What an optimal T2′ certificate looks like

Example 1: formaldonitrone with its H4–C–N–O dihedral at 0°, in 6-31G

Formaldonitrone (CH₃NO, SMILES C=[NH+][O-]), with its H4–C–N–O dihedral at 0°. Its nuclei are fixed at these points, in Å:
C −0.059 0.18 −1.111
N −0.015 −0.343 0.065
O 0.084 0.237 1.161
H4 −0.007 1.25 −1.213
H5 −0.146 −0.45 −1.974
H6 −0.068 −1.379 0.107
We keep 18 electrons in 30 localized RHF/6-31G orbitals, and freeze 6 core electrons. Filled in Hartree–Fock: 1 = σ(C–N), 2 = π(C–N), 3 = σ(C–H4), 4 = σ(C–H5), 5 = σ(N–O), 6 = σ(N–H6), 7 = s(O), 8 = p(O), 9 = p′(O). Empty: 10 = σ*(C–N), 11 = π*(C–N–O), 12 = σ*(C–H4), 13 = σ*(C–H5), 14 = σ*(N–O), 15 = σ*(N–H6). Outer (empty, and beyond the valence shells): 16–19 = s, px, py, pz on C; 20–23 = s, px, py, pz on N; 24–27 = s, px, py, pz on O; 28 = s on H4; 29 = s on H5; 30 = s on H6.

H is the Hamiltonian in these orbitals, defined by its integrals rounded to doubles, and E₀ is its lowest singlet energy, in this finite basis and not the continuum. Energies are in millihartree, measured from the Hartree–Fock energy, rounded to −168.72800 hartree. Hartree–Fock means the solution that our iterations reach, which need not be the lowest. Bounds are proved, rounding errors included, and other numbers are only computed. The bounds are rounded outwards, and the windows between them come from the printed numbers. A solve can stop short of its optimum, usually by under 0.1 millihartree, so two solves of the same program can differ slightly.

A lower bound L comes from a semidefinite program that writes H − L as a sum of squares, plus terms that vanish at this electron number and spin. The P, Q and G conditions supply the squares O†O in which O is a sum of terms a_p a_q (P), of terms a†_p a†_q (Q), or of terms a†_p a_q and a constant (G). The T2′ condition supplies (C + u)†(C + u) + (C + v)(C + v)†, whose three-body parts cancel. Here C is a sum of cubic terms a†_p a_q a_r, and u and v are sums of single annihilators. We use the doublet part of T2′, in which C has spin ½ and is a sum of terms E_pq a_r, where E_pq = a†_p↑ a_q↑ + a†_p↓ a_q↓. The dual program minimizes the energy over one- and two-electron density matrices that give the vanishing terms a zero mean and no allowed square a negative one. No real state need have these relaxed density matrices. A square's mean is a quadratic form in its coefficients, so each condition says that this form's matrix has no negative eigenvalue. To write it, we normal-order the terms with respect to Hartree–Fock, and count distinct products of spin-orbital operators as orthonormal.

An upper bound comes from a trial state, for which we try two or more choices of orbitals and starting point, suggested by a rough solve with T2′, and keep the most promising. Apart from the bound, we compute the state's second-order perturbation correction, from a random sample of its terms if there are too many to sum. After the rough solve, each solve starts near the trial state's density matrices or from an earlier solution, so a relaxed value that hardly affects the lower bound can stay too close to the trial state's.

A selected-CI trial state of about 1 million determinants in localized orbitals gives E₀ ≤ −363.6, and second-order perturbation theory would lower its energy by 5.8. P, Q and G give E₀ ≥ −477.6, so the window between the bounds is 114.0 wide. Adding T2′ gives E₀ ≥ −373.2, a window of 9.6.

Where the energy is. The pair energy of two occupied orbitals is the mean of the terms of H that move an electron from each into the empty orbitals.
pair (a selection) | in the trial state | relaxed, with P, Q and G | relaxed, with T2′ too
1,1: σ(C–N), σ(C–N) | −11.9 | −18.5 | −12.3
1,2: σ(C–N), π(C–N) | −20.9 | −26.8 | −21.4
2,2: π(C–N), π(C–N) | −23.8 | −28.8 | −24.1
3,3: σ(C–H4), σ(C–H4) | −18.0 | −24.2 | −18.5
5,5: σ(N–O), σ(N–O) | −16.4 | −21.4 | −16.8
5,8: σ(N–O), p(O) | −12.8 | −16.8 | −13.5
5,9: σ(N–O), p′(O) | −20.9 | −24.7 | −21.3
6,6: σ(N–H6), σ(N–H6) | −19.7 | −26.5 | −20.2
8,9: p(O), p′(O) | −19.1 | −21.8 | −19.8
9,9: p′(O), p′(O) | −20.5 | −24.6 | −20.8

Where the slack is. The certificate isn't unique, since a conserved quantity such as N̂ times an annihilator can be moved between C and u and v. We move all of those out of C, which makes its coefficients traceless. A block's weight is the sum of its squared coefficients, its rank counts its orthogonal squares that weigh over 1 millihartree, and its slack is the mean of its squares in the trial state. The slacks add up to the window, apart from rounding. A spin multiplet of squares counts once in the rank, and in full in the weight. With T2′, the ranks can depend on how many squares our solver starts with, and need not be what the optimum requires. With P, Q and G alone:
block | rank | weight | slack
singlet P | 217 | 15000 | 9.43
triplet P | 160 | 29000 | 10.01
singlet Q | 29 | 2800 | 8.14
triplet Q | 6 | 1000 | 2.86
singlet G | 199 | 38000 | 63.45
triplet G | 118 | 17000 | 20.04
With T2′:
block | rank | weight | slack
singlet P | 95 | 7200 | 0.13
triplet P | 63 | 4700 | 0.02
singlet Q | 5 | 510 | 0.10
triplet Q | 0 | under 1 | 0.00
singlet G | 22 | 3100 | 1.38
triplet G | 10 | 200 | 0.01
T2′ | 32 | 46000 | 7.95

Dressed annihilators. The Hartree–Fock state is annihilated by a_s if s is empty and by a†_s if s is filled. So call a_s the leading term of s, in u if s is empty and in v if it is filled. Let Z be the Gram matrix of the T2′ squares' coefficients, shared equally between the two spins, and let W be its block on the leading terms. Column s of Z W⁻¹ defines a square τ_s with the coefficient 1 on the leading term of s and 0 on the other leading terms. With no repulsion, W could be f − μ on the empty orbitals and μ − f on the filled ones, for the Fock matrix f and a Fermi level μ. The table compares them, for the valence orbitals and one outer orbital of each type. It then gives, in thousandths, the trial state's mean of the leading term's square alone (n_s or 1 − n_s, for one spin), its mean of τ_s, and the mean of τ_s at the relaxed density matrices of P, Q and G, where a negative value is a violation. We start the solver with each W_ss near |f_ss − μ|. We stop it once the bound has settled, so a W_ss that hardly affects the bound can still be well off its optimal value.
orbital (a selection) | f_ss | W_ss | leading term alone | τ_s | τ_s, relaxed
1 σ(C–N) | −1090 | 729 | 12.1 | 0.43 | −9.7
2 π(C–N) | −537 | 273 | 42.3 | 1.03 | −12.6
3 σ(C–H4) | −730 | 445 | 13.6 | 0.44 | −8.4
4 σ(C–H5) | −748 | 461 | 13.6 | 0.45 | −8.4
5 σ(N–O) | −1143 | 788 | 16.7 | 0.44 | −7.8
6 σ(N–H6) | −909 | 597 | 14.6 | 0.42 | −8.7
7 s(O) | −919 | 560 | 8.6 | 0.40 | −5.9
8 p(O) | −454 | 133 | 12.5 | 0.94 | 1.0
9 p′(O) | −433 | 162 | 46.2 | 2.01 | −9.2
10 σ*(C–N) | 757 | 553 | 12.0 | 0.39 | −7.9
11 π*(C–N–O) | 171 | 59 | 74.6 | 2.45 | −25.9
12 σ*(C–H4) | 626 | 465 | 10.4 | 0.28 | −3.4
13 σ*(C–H5) | 618 | 458 | 10.5 | 0.32 | −3.5
14 σ*(N–O) | 688 | 443 | 18.5 | 0.50 | −9.4
15 σ*(N–H6) | 487 | 329 | 13.9 | 0.45 | −4.6
16 outer s(C) | 954 | 820 | 1.3 | 0.10 | −0.6
17 outer px(C) | 741 | 591 | 3.1 | 0.16 | −1.0
20 outer s(N) | 1380 | 1201 | 1.2 | 0.09 | −0.7
21 outer px(N) | 935 | 763 | 4.5 | 0.17 | −1.3
24 outer s(O) | 1783 | 1535 | 4.0 | 0.10 | −0.9
25 outer px(O) | 1284 | 1045 | 5.9 | 0.14 | −1.6
28 outer s(H4) | 831 | 704 | 1.3 | 0.08 | −0.1

Off the diagonal:
orbitals (a selection) | f_st | W_st
5,7 (occupied) | −336 | 288
1,6 (occupied) | −167 | 151
5,6 (occupied) | −146 | 128
1,5 (occupied) | −145 | 130
13,29 (empty) | 398 | 332
12,28 (empty) | 396 | 332
15,30 (empty) | 373 | 311
10,19 (empty) | −226 | −183

Double excitations. If the state has the amplitude t on the excitation i↑ j↓ → a↑ b↓, then to first order τ_a needs the term −t E_bj a_i and τ_i the term t E_jb a_a, in order to vanish on it. First-order perturbation theory with the diagonal of f gives t = −(ai|bj)/Δ, where Δ = f_aa + f_bb − f_ii − f_jj. The trial state's counterpart is ⟨a†_a↑ a†_b↓ a_j↓ a_i↑⟩.
i,j → a,b (a selection) | (ai|bj) | Δ | first-order t | trial state | coefficient in τ_a | in τ_i
1,1 → 10,10: σ(C–N), σ(C–N) → σ*(C–N), σ*(C–N) | 163 | 3694 | −0.044 | −0.052 | 0.051 | −0.051
1,2 → 10,11: σ(C–N), π(C–N) → σ*(C–N), π*(C–N–O) | 117 | 2555 | −0.046 | −0.044 | 0.051 | −0.051
2,2 → 11,11: π(C–N), π(C–N) → π*(C–N–O), π*(C–N–O) | 143 | 1416 | −0.101 | −0.137 | 0.135 | −0.163
2,9 → 11,11: π(C–N), p′(O) → π*(C–N–O), π*(C–N–O) | −17 | 1312 | 0.013 | 0.071 | −0.091 | 0.073
3,3 → 12,12: σ(C–H4), σ(C–H4) → σ*(C–H4), σ*(C–H4) | 158 | 2712 | −0.058 | −0.078 | 0.070 | −0.064
4,4 → 29,29: σ(C–H5), σ(C–H5) → outer s(H5), outer s(H5) | 72 | 3112 | −0.023 | −0.025 | 0.023 | −0.020
5,5 → 14,14: σ(N–O), σ(N–O) → σ*(N–O), σ*(N–O) | 204 | 3662 | −0.056 | −0.066 | 0.061 | −0.067
6,6 → 15,15: σ(N–H6), σ(N–H6) → σ*(N–H6), σ*(N–H6) | 172 | 2792 | −0.062 | −0.081 | 0.068 | −0.074
7,7 → 14,14: s(O), s(O) → σ*(N–O), σ*(N–O) | 69 | 3214 | −0.021 | −0.024 | 0.028 | −0.036
8,8 → 26,26: p(O), p(O) → outer py(O), outer py(O) | 119 | 3554 | −0.033 | −0.037 | 0.038 | −0.022
9,5 → 11,14: p′(O), σ(N–O) → π*(C–N–O), σ*(N–O) | −94 | 2435 | 0.039 | 0.043 | −0.049 | 0.052
9,8 → 25,26: p′(O), p(O) → outer px(O), outer py(O) | 93 | 3494 | −0.027 | −0.024 | 0.028 | −0.017
9,9 → 11,11: p′(O), p′(O) → π*(C–N–O), π*(C–N–O) | 96 | 1208 | −0.079 | −0.116 | 0.121 | −0.144
9,9 → 11,25: p′(O), p′(O) → π*(C–N–O), outer px(O) | −62 | 2321 | 0.027 | 0.027 | −0.020 | 0.021
9,9 → 25,25: p′(O), p′(O) → outer px(O), outer px(O) | 124 | 3434 | −0.036 | −0.033 | 0.040 | −0.016

Other terms. These are the largest coefficients of E_pq a_r in some of the τ_s. Before each we give the integral (sr|pq), to which its product with a†_s contributes.

τ_3, led by σ(C–H4):
p,q,r | (sr|pq) | coefficient
28,28,3: outer s(H4), outer s(H4), σ(C–H4) | 484 | −0.19
12,12,3: σ*(C–H4), σ*(C–H4), σ(C–H4) | 647 | −0.18
28,28,12: outer s(H4), outer s(H4), σ*(C–H4) | −108 | 0.16
28,12,28: outer s(H4), σ*(C–H4), outer s(H4) | −71 | 0.15
3,3,3: σ(C–H4), σ(C–H4), σ(C–H4) | 699 | −0.12
28,12,12: outer s(H4), σ*(C–H4), σ*(C–H4) | −30 | 0.11
12,28,3: σ*(C–H4), outer s(H4), σ(C–H4) | 128 | −0.08
28,3,28: outer s(H4), σ(C–H4), outer s(H4) | 70 | −0.07

τ_6, led by σ(N–H6):
p,q,r | (sr|pq) | coefficient
30,30,15: outer s(H6), outer s(H6), σ*(N–H6) | −95 | 0.15
30,15,30: outer s(H6), σ*(N–H6), outer s(H6) | −68 | 0.14
30,30,6: outer s(H6), outer s(H6), σ(N–H6) | 502 | −0.14
15,15,6: σ*(N–H6), σ*(N–H6), σ(N–H6) | 675 | −0.12
6,6,6: σ(N–H6), σ(N–H6), σ(N–H6) | 774 | −0.09
30,15,15: outer s(H6), σ*(N–H6), σ*(N–H6) | −19 | 0.08
6,15,15: σ(N–H6), σ*(N–H6), σ*(N–H6) | 172 | −0.07
15,30,6: σ*(N–H6), outer s(H6), σ(N–H6) | 149 | −0.06

τ_9, led by p′(O):
p,q,r | (sr|pq) | coefficient
7,7,11: s(O), s(O), π*(C–N–O) | 183 | −0.35
8,8,11: p(O), p(O), π*(C–N–O) | 151 | −0.31
26,26,11: outer py(O), outer py(O), π*(C–N–O) | 125 | −0.28
24,24,11: outer s(O), outer s(O), π*(C–N–O) | 121 | −0.28
27,27,11: outer pz(O), outer pz(O), π*(C–N–O) | 117 | −0.26
25,25,11: outer px(O), outer px(O), π*(C–N–O) | 143 | −0.25
17,17,11: outer px(C), outer px(C), π*(C–N–O) | −71 | 0.25
9,9,11: p′(O), p′(O), π*(C–N–O) | 145 | −0.23

How the squares rebuild H. The term a†_s↑ a†_p↓ a_q↓ a_r↑ has the coefficient (sr|pq) in H. The T2′ squares supply it through products of a cubic term with a single operator from u or v, which can carry any of the four indices, and through products of two cubic terms. Up to rounding, the parts in each row add up to the integral.
integral (a selection) | value | single s | single r | single p | single q | two cubic terms | P | Q and G
(1,10|2,9) | −44 | −12 | −13 | −1 | −1 | −6 | 0 | −11
(2,9|2,11) | −56 | −18 | 2 | −21 | −5 | −8 | 0 | −6
(2,11|21,11) | −73 | −17 | −2 | −23 | 0 | −15 | 0 | −17
(5,14|5,14) | 204 | 49 | 30 | 49 | 30 | 5 | 1 | 41
(6,15|6,15) | 172 | 42 | 28 | 42 | 28 | −5 | 14 | 22
(6,15|22,15) | 71 | 19 | 1 | 16 | 2 | 7 | 10 | 17
(7,8|7,8) | 132 | 21 | 9 | 21 | 9 | 3 | 0 | 69
(7,8|24,26) | 84 | 33 | 12 | 7 | 20 | 11 | 0 | 0
(7,9|7,9) | 113 | 42 | 4 | 42 | 4 | 0 | 0 | 22
(7,9|24,25) | 86 | 45 | 11 | 3 | 18 | 9 | 0 | 0
(13,29|13,29) | 82 | −5 | −13 | −5 | −13 | −5 | 124 | 1
(24,25|24,25) | 84 | −2 | 16 | −2 | 16 | 15 | 40 | 0

Example 2: formaldonitrone with its C–H5 bond stretched to 1.95 Å, in 6-31G*

The definitions and methods carry over from above, with every symbol now referring to this example.

Formaldonitrone (CH₃NO, SMILES C=[NH+][O-]), with its C–H5 bond stretched from 1.07 to 1.95 Å. Its nuclei are fixed at these points, in Å:
C 0.207 −1.082 0
N −0.322 0.092 0
O 0.253 1.195 0
H4 1.278 −1.176 0
H5 −0.933 −2.664 0
H6 −1.36 0.126 0
We keep 18 electrons in 45 localized RHF/6-31G* orbitals, and freeze 6 core electrons. Filled in Hartree–Fock: 1 = σ(C–N), 2 = πz(C–N), 3 = σ(C–H4), 4 = σ(C–H5), 5 = σ(N–O), 6 = σ(N–H6), 7 = s(O), 8 = p(O), 9 = pz(O). Empty: 10 = σ*(C–N), 11 = πz*(C–N–O), 12 = σ*(C–H4), 13 = σ*(C–H5), 14 = σ*(N–O), 15 = σ*(N–H6). Outer (empty, and beyond the valence shells): 16–24 = s, px, py, pz, dxy, dyz, dz², dxz, dx²−y² on C; 25–33 = s, px, py, pz, dxy, dyz, dz², dxz, dx²−y² on N; 34–42 = s, px, py, pz, dxy, dyz, dz², dxz, dx²−y² on O; 43 = s on H4; 44 = s on H5; 45 = s on H6.

Energies are in millihartree, measured from the Hartree–Fock energy, rounded to −168.64518 hartree.

A selected-CI trial state of about 2 million determinants in localized orbitals gives E₀ ≤ −529.2, and second-order perturbation theory would lower its energy by 17.2. P, Q and G give E₀ ≥ −727.9, so the window between the bounds is 198.7 wide. Adding T2′ gives E₀ ≥ −558.0, a window of 28.8.

Where the energy is.
pair (a selection) | in the trial state | relaxed, with P, Q and G | relaxed, with T2′ too
1,1: σ(C–N), σ(C–N) | −17.9 | −29.9 | −19.2
1,2: σ(C–N), πz(C–N) | −27.6 | −37.8 | −29.3
2,2: πz(C–N), πz(C–N) | −27.1 | −34.5 | −27.9
3,3: σ(C–H4), σ(C–H4) | −21.7 | −30.9 | −23.0
4,4: σ(C–H5), σ(C–H5) | −46.8 | −50.4 | −47.5
5,5: σ(N–O), σ(N–O) | −20.1 | −31.1 | −21.1
5,8: σ(N–O), p(O) | −18.0 | −25.3 | −19.8
5,9: σ(N–O), pz(O) | −24.6 | −31.3 | −25.8
6,6: σ(N–H6), σ(N–H6) | −23.8 | −34.8 | −25.0
8,9: p(O), pz(O) | −28.4 | −32.6 | −30.5
9,9: pz(O), pz(O) | −22.8 | −28.2 | −23.4

Where the slack is. With P, Q and G alone:
block | rank | weight | slack
singlet P | 659 | 56000 | 28.91
triplet P | 525 | 110000 | 22.19
singlet Q | 28 | 2300 | 9.69
triplet Q | 3 | 300 | 1.42
singlet G | 325 | 80000 | 103.48
triplet G | 189 | 38000 | 32.89
With T2′:
block | rank | weight | slack
singlet P | 190 | 13000 | 0.45
triplet P | 119 | 7300 | 0.03
singlet Q | 6 | 440 | 0.23
triplet Q | 0 | under 1 | 0.00
singlet G | 31 | 6800 | 3.59
triplet G | 11 | 100 | 0.00
T2′ | 51 | 120000 | 24.44

Dressed annihilators. Here W is nearly singular, so in forming the τ_s we don't count the leading term of 13.
orbital (a selection) | f_ss | W_ss | leading term alone | τ_s | τ_s, relaxed
1 σ(C–N) | −1092 | 646 | 14.9 | 1.23 | −14.6
2 πz(C–N) | −535 | 201 | 44.2 | 3.03 | −7.3
3 σ(C–H4) | −776 | 403 | 14.9 | 1.08 | −11.1
4 σ(C–H5) | −475 | 180 | 87.4 | 2.34 | −19.1
5 σ(N–O) | −1143 | 713 | 18.1 | 1.16 | −14.7
6 σ(N–H6) | −903 | 521 | 15.9 | 1.08 | −11.3
7 s(O) | −929 | 498 | 10.9 | 0.95 | −9.2
8 p(O) | −461 | 74 | 16.8 | 6.17 | 4.3
9 pz(O) | −448 | 101 | 42.0 | 6.45 | 12.3
10 σ*(C–N) | 777 | 606 | 11.6 | 0.79 | −7.1
11 πz*(C–N–O) | 182 | 112 | 66.6 | 4.26 | −31.7
12 σ*(C–H4) | 611 | 495 | 10.0 | 0.60 | −3.3
13 σ*(C–H5) | 108 | 62 | 85.2 | – | –
14 σ*(N–O) | 711 | 500 | 18.2 | 1.06 | −8.7
15 σ*(N–H6) | 494 | 386 | 13.1 | 0.87 | −4.0
16 outer s(C) | 1006 | 894 | 1.4 | 0.21 | −0.7
17 outer px(C) | 920 | 820 | 1.3 | 0.20 | −0.5
20 outer dxy(C) | 2307 | 2089 | 1.3 | 0.13 | −0.8
25 outer s(N) | 1562 | 1411 | 1.0 | 0.15 | −0.4
26 outer px(N) | 1440 | 1300 | 1.2 | 0.18 | −0.5
29 outer dxy(N) | 2572 | 2334 | 1.7 | 0.18 | −1.4
34 outer s(O) | 2007 | 1770 | 3.5 | 0.18 | −0.7
35 outer px(O) | 1350 | 1141 | 5.8 | 0.28 | −0.9
38 outer dxy(O) | 2564 | 2300 | 1.9 | 0.14 | −1.1
43 outer s(H4) | 894 | 793 | 1.2 | 0.17 | 0.0

Off the diagonal:
orbitals (a selection) | f_st | W_st
5,7 (occupied) | −323 | 273
1,6 (occupied) | −168 | 146
5,6 (occupied) | −143 | 122
1,5 (occupied) | −142 | 121
25,31 (empty) | −467 | −438
27,29 (empty) | 415 | 393
12,43 (empty) | 409 | 333
15,45 (empty) | 387 | 318

Double excitations.
i,j → a,b (a selection) | (ai|bj) | Δ | first-order t | trial state | coefficient in τ_a | in τ_i
1,1 → 10,10: σ(C–N), σ(C–N) → σ*(C–N), σ*(C–N) | 158 | 3738 | −0.042 | −0.048 | 0.048 | −0.045
1,2 → 10,11: σ(C–N), πz(C–N) → σ*(C–N), πz*(C–N–O) | 115 | 2586 | −0.044 | −0.042 | 0.049 | −0.046
2,2 → 11,11: πz(C–N), πz(C–N) → πz*(C–N–O), πz*(C–N–O) | 141 | 1434 | −0.098 | −0.132 | 0.138 | −0.152
2,4 → 11,13: πz(C–N), σ(C–H5) → πz*(C–N–O), σ*(C–H5) | 35 | 1300 | −0.027 | −0.028 | 0.030 | −0.032
2,9 → 11,11: πz(C–N), pz(O) → πz*(C–N–O), πz*(C–N–O) | −15 | 1347 | 0.011 | 0.061 | −0.079 | 0.068
3,3 → 12,12: σ(C–H4), σ(C–H4) → σ*(C–H4), σ*(C–H4) | 151 | 2774 | −0.054 | −0.071 | 0.065 | −0.058
3,3 → 43,43: σ(C–H4), σ(C–H4) → outer s(H4), outer s(H4) | 62 | 3340 | −0.019 | −0.021 | 0.020 | −0.017
4,2 → 11,13: σ(C–H5), πz(C–N) → πz*(C–N–O), σ*(C–H5) | 10 | 1300 | −0.008 | −0.030 | 0.026 | −0.030
4,4 → 13,13: σ(C–H5), σ(C–H5) → σ*(C–H5), σ*(C–H5) | 168 | 1166 | −0.144 | −0.255 | – | −0.248
4,9 → 11,13: σ(C–H5), pz(O) → πz*(C–N–O), σ*(C–H5) | −5 | 1213 | 0.004 | 0.023 | −0.026 | 0.019
5,5 → 14,14: σ(N–O), σ(N–O) → σ*(N–O), σ*(N–O) | 199 | 3708 | −0.054 | −0.062 | 0.061 | −0.063
6,6 → 15,15: σ(N–H6), σ(N–H6) → σ*(N–H6), σ*(N–H6) | 170 | 2794 | −0.061 | −0.077 | 0.073 | −0.069
7,7 → 14,14: s(O), s(O) → σ*(N–O), σ*(N–O) | 63 | 3280 | −0.019 | −0.022 | 0.025 | −0.031
7,7 → 34,34: s(O), s(O) → outer s(O), outer s(O) | 98 | 5872 | −0.017 | −0.020 | 0.020 | −0.011
8,8 → 35,35: p(O), p(O) → outer px(O), outer px(O) | 116 | 3622 | −0.032 | −0.035 | 0.036 | −0.005
8,9 → 35,37: p(O), pz(O) → outer px(O), outer pz(O) | 92 | 3557 | −0.026 | −0.023 | 0.027 | −0.003
9,4 → 11,13: pz(O), σ(C–H5) → πz*(C–N–O), σ*(C–H5) | −25 | 1213 | 0.021 | 0.023 | −0.030 | 0.031
9,5 → 11,14: pz(O), σ(N–O) → πz*(C–N–O), σ*(N–O) | −89 | 2484 | 0.036 | 0.039 | −0.045 | 0.052
9,9 → 11,11: pz(O), pz(O) → πz*(C–N–O), πz*(C–N–O) | 88 | 1260 | −0.070 | −0.098 | 0.111 | −0.147
9,9 → 11,37: pz(O), pz(O) → πz*(C–N–O), outer pz(O) | −61 | 2376 | 0.026 | 0.025 | −0.019 | 0.018
9,9 → 37,37: pz(O), pz(O) → outer pz(O), outer pz(O) | 123 | 3492 | −0.035 | −0.032 | 0.039 | −0.004

Other terms.

τ_4, led by σ(C–H5):
p,q,r | (sr|pq) | coefficient
44,44,13: outer s(H5), outer s(H5), σ*(C–H5) | −158 | 0.30
44,44,4: outer s(H5), outer s(H5), σ(C–H5) | 424 | −0.29
4,13,13: σ(C–H5), σ*(C–H5), σ*(C–H5) | 168 | −0.25
13,13,4: σ*(C–H5), σ*(C–H5), σ(C–H5) | 487 | −0.22
13,13,13: σ*(C–H5), σ*(C–H5), σ*(C–H5) | −2 | 0.20
4,4,13: σ(C–H5), σ(C–H5), σ*(C–H5) | 9 | 0.19
4,4,4: σ(C–H5), σ(C–H5), σ(C–H5) | 483 | −0.19
4,13,4: σ(C–H5), σ*(C–H5), σ(C–H5) | 9 | 0.17

τ_8, led by p(O):
p,q,r | (sr|pq) | coefficient
35,35,8: outer px(O), outer px(O), p(O) | 607 | −0.33
44,13,13: outer s(H5), σ*(C–H5), σ*(C–H5) | −6 | 0.29
4,4,13: σ(C–H5), σ(C–H5), σ*(C–H5) | −19 | 0.28
13,13,13: σ*(C–H5), σ*(C–H5), σ*(C–H5) | −20 | 0.25
38,38,8: outer dxy(O), outer dxy(O), p(O) | 666 | −0.25
44,44,13: outer s(H5), outer s(H5), σ*(C–H5) | −22 | 0.24
42,42,8: outer dx²−y²(O), outer dx²−y²(O), p(O) | 667 | −0.24
41,41,8: outer dxz(O), outer dxz(O), p(O) | 650 | −0.21

How the squares rebuild H.
integral (a selection) | value | single s | single r | single p | single q | two cubic terms | P | Q and G
(4,13|44,13) | −80 | −10 | −2 | −20 | −2 | −9 | −39 | 2
(5,14|5,14) | 199 | 42 | 34 | 42 | 34 | 11 | 3 | 35
(6,15|6,15) | 170 | 34 | 34 | 34 | 34 | 2 | 14 | 19
(7,8|7,8) | 125 | 21 | 3 | 21 | 3 | 0 | 1 | 76
(7,8|34,35) | 85 | 31 | 8 | 7 | 18 | 16 | 0 | 5
(7,9|7,9) | 108 | 32 | 4 | 32 | 4 | −1 | 1 | 38
(7,9|34,37) | 86 | 38 | 9 | 5 | 16 | 13 | 0 | 4
(7,9|40,9) | 90 | 5 | 2 | 63 | 0 | 4 | 0 | 15
(13,44|13,44) | 103 | 0 | 35 | 0 | 35 | −4 | 38 | 0
(15,45|15,45) | 101 | −2 | −3 | −2 | −3 | −4 | 112 | 2